Entropy of a four-state model with exclusions up to second neighbours on the square lattice

Each site of the infinite square lattice is in one of the states a, b, c, d. Nearest neighbours may not form the pairs ad, bb or cc, and diagonal neighbours may not form the pairs aa, ab, bb or cc, in either order. All allowed configurations have weight 1. Bound κ = lim Z^(1/N), where Z sums these weights on a rectangle of N sites with free boundaries. The entropy per site is ln κ.

Bounds are rounded outwards (lower ones down, upper ones up), and the gaps between them come from the printed numbers.

Let λₙ and μₙ be the growth factors of Z per row on an open strip and on a cylinder, with rows of n sites. Building Z column by column instead uses a matrix S that is symmetric, because the weights are mirror symmetric. Rayleigh's principle for S, with half of a strip as trial vector, gives κ^(n−m) ≥ λₙ/λₘ for odd m < n, and tr Sⁿ gives κⁿ ≤ μₙ for even n (Calkin–Wilf).

Each growth factor is the top eigenvalue of a transfer matrix T. Rows equivalent under spatial symmetry form one class. Entry (i, j) sums the weights of all rows of class j that can follow one of class i. Rows that are forbidden, or that nothing can follow, are left out.

Strip of 1, on a, b, c, d: T = [1 1 1 0; 1 0 1 1; 1 1 0 1; 0 1 1 1], so λ₁ = 3.
Strip of 2, on ab, ac, bc, bd, cd, dd: T = [0 0 0 0 1 0; 0 0 0 1 0 0; 0 0 0 0 0 1; 0 1 0 0 2 1; 1 0 0 2 0 1; 0 0 2 2 2 1] has the characteristic factor x³ − 2x² − 7x − 2, so λ₂ ≈ 3.9173. Closing it changes nothing, so μ₂ = λ₂.
Cylinder of 3, on bcd, bdd, cdd, ddd: T = [0 0 0 1; 0 0 3 1; 0 3 0 1; 6 3 3 1] has the characteristic factor x³ − 4x² − 9x + 18, so μ₃ ≈ 5.0746.
Cylinder of 4, on abab, abcb, abdb, acac, acbc, acdc, bcbc, bcbd, bcdc, bcdd, bdbd, bdcd, bddd, cdcd, cddd, dddd: T = [0 0 0 0 0 0 0 0 0 0 0 0 0 1 0 0; 0 0 0 0 0 0 0 0 0 0 0 0 0 0 1 0; 0 0 0 0 0 0 0 0 0 0 0 0 0 1 1 0; 0 0 0 0 0 0 0 0 0 0 1 0 0 0 0 0; 0 0 0 0 0 0 0 0 0 0 0 0 1 0 0 0; 0 0 0 0 0 0 0 0 0 0 1 0 1 0 0 0; 0 0 0 0 0 0 0 0 0 0 0 0 0 0 0 1; 0 0 0 0 0 0 0 0 0 0 0 0 0 0 1 1; 0 0 0 0 0 0 0 0 0 0 0 0 1 0 0 1; 0 0 0 0 0 0 0 0 0 1 0 0 1 0 1 1; 0 0 0 1 0 2 0 0 0 0 0 0 0 2 4 1; 0 0 0 0 0 0 0 0 0 0 0 1 1 0 1 1; 0 0 0 0 1 1 0 0 1 2 0 1 1 2 4 1; 1 0 2 0 0 0 0 0 0 0 2 0 4 0 0 1; 0 1 1 0 0 0 0 1 0 2 2 1 4 0 1 1; 0 0 0 0 0 0 2 4 4 8 2 4 4 2 4 1] maps (10, 13, 23, 10, 13, 23, 26, 39, 39, 58, 104, 58, 135, 104, 135, 272) to (104, 135, 239, 104, 135, 239, 272, 407, 407, 600, 1076, 600, 1404, 1076, 1404, 2828), so 600/58 ≤ μ₄ ≤ 272/26. Numerically, μ₄ ≈ 10.387.

Each eigenvalue lies between a Rayleigh quotient and the largest ratio (Tv)ᵢ/vᵢ of a positive vector (Collatz–Wielandt), and what follows uses those enclosures unrounded, or the exact values. The table takes the best m, and gives the least gap so far in ln κ over the entropy, Δ ≈ 0.574 per site. The time at n = 5 includes finding μ₅.
n | m | κ ≥ | κ ≤ | gap/Δ | time
2 | 1 | 1.3057 | 1.9793 | 72% | <0.01 s
3 | 1 | 1.5623 | – | 41% | <0.01 s
4 | 3 | 1.7389 | 1.7953 | 5.6% | <0.01 s
5 | 3 | 1.7643 | – | 3.0% | 0.01 s
6 | 5 | 1.7677 | 1.7779 | 1.0% | 0.05 s
7 | 5 | 1.7725 | – | 0.53% | 0.05 s
8 | 7 | 1.77317 | 1.77517 | 0.20% | 2 s
9 | 7 | 1.7740 | – | 0.11% | 2 s

Parity matters here: λ₃/λ₂ = 1.869 exceeds κ and μ₃^(1/3) = 1.718 is below κ. The trial vector may also weight the states a, b, c, d along each side of the strip: (0, 1, 1, 2) lifts √(λ₃/λ₁) from 1.5623 to 1.7697, and (1, 1, 1, 2) lifts √(λ₅/λ₃) from 1.76438 to 1.77441.

Altogether 1.77441 ≤ κ ≤ 1.77517, so 0.57346 ≤ ln κ ≤ 0.57390.